Symmetry sectors of the t–J model on a square

The bonds ⟨ij⟩ are 1–2, 1–4, 2–3, 3–4. N electrons, at most one to a site, hop with amplitude −t and interact by Σ J(Sᵢ·Sⱼ − nᵢnⱼ/4). Enclose the lowest eigenvalue E₀, and find its symmetry, for
  (a) N = 3; t = 1; J = 1
  (b) N = 3; t = 2; J = 1

The distance from E₀ to the levels of any other sector is rounded down.

(a) Label an empty site 0, and order the creation operators by site, ↑ before ↓. A symmetry relabels them, and reordering gives a sign. Take Sᶻ = 1/2, which every multiplet has. Split the 12 states by their signs under the site swap (1 2)(3 4) and the site swap (1 3)(2 4). In a sector, the amplitudes of a few configurations fix the rest, and each row below gives Hψ at one of them.

Sector (+ +), on ↑↑↓0, ↑↓↑0, ↑↓0↑: [[1/2, 3/2, 0], [3/2, −1, −3/2], [0, −3/2, 1/2]]. Its characteristic polynomial is x³ − (21/4)x + 5/2 = (x − 2)(x − 1/2)(x + 5/2). The lowest root is −5/2 = −2.5.

Sector (+ −), on ↑↑↓0, ↑↓↑0, ↑↓0↑: [[1/2, −1/2, 0], [−1/2, −1, −3/2], [0, −3/2, −3/2]]. Its polynomial is x³ + 2x² − (9/4)x = x(x² + 2x − 9/4). The lowest root is −1 − √13/2 ≈ −2.8028.

Sector (− +), on ↑↑↓0, ↑↓↑0, ↑↓0↑: [[−3/2, −1/2, 0], [−1/2, −1, −1/2], [0, −1/2, −3/2]]. Each diagonal entry, less the sizes of the rest of its row, gives the start of a Gershgorin disc: −2, −2, −2. So no level is below −2.

Sector (− −), on ↑↑↓0, ↑↓↑0, ↑↓0↑: [[−3/2, 3/2, 0], [3/2, −1, −1/2], [0, −1/2, 1/2]]. Its polynomial is that of (+ −).

So E₀ = −1 − √13/2 ≈ −2.8028, in sectors (+ −) and (− −). Every level of the other sectors is at least 0.30 higher. A bound from the fully symmetric sector alone would have been false.

(b) Split the 12 states by their signs under the site swap (1 2)(3 4) and the site swap (1 3)(2 4).

Sector (+ +), on ↑↑↓0, ↑↓↑0, ↑↓0↑: [[3/2, 5/2, 0], [5/2, −1, −5/2], [0, −5/2, 3/2]]. Its polynomial is x³ − 2x² − (53/4)x + 21 = (x − 4)(x − 3/2)(x + 7/2). The lowest root is −7/2 = −3.5.

Sector (+ −), on ↑↑↓0, ↑↓↑0, ↑↓0↑: [[3/2, −3/2, 0], [−3/2, −1, −5/2], [0, −5/2, −5/2]]. Its polynomial is x³ + 2x² − (45/4)x = x(x − 5/2)(x + 9/2). The lowest root is −9/2 = −4.5.

Sector (− +), on ↑↑↓0, ↑↓↑0, ↑↓0↑: [[−5/2, −3/2, 0], [−3/2, −1, −3/2], [0, −3/2, −5/2]]. Gershgorin's discs start at −4, −4, −4. So no level is below −4.

Sector (− −), on ↑↑↓0, ↑↓↑0, ↑↓0↑: [[−5/2, 5/2, 0], [5/2, −1, −3/2], [0, −3/2, 3/2]]. Its polynomial is that of (+ −).

So E₀ = −9/2 = −4.5, in sectors (+ −) and (− −). Every level of the other sectors is at least 0.50 higher. A bound from the fully symmetric sector alone would have been false.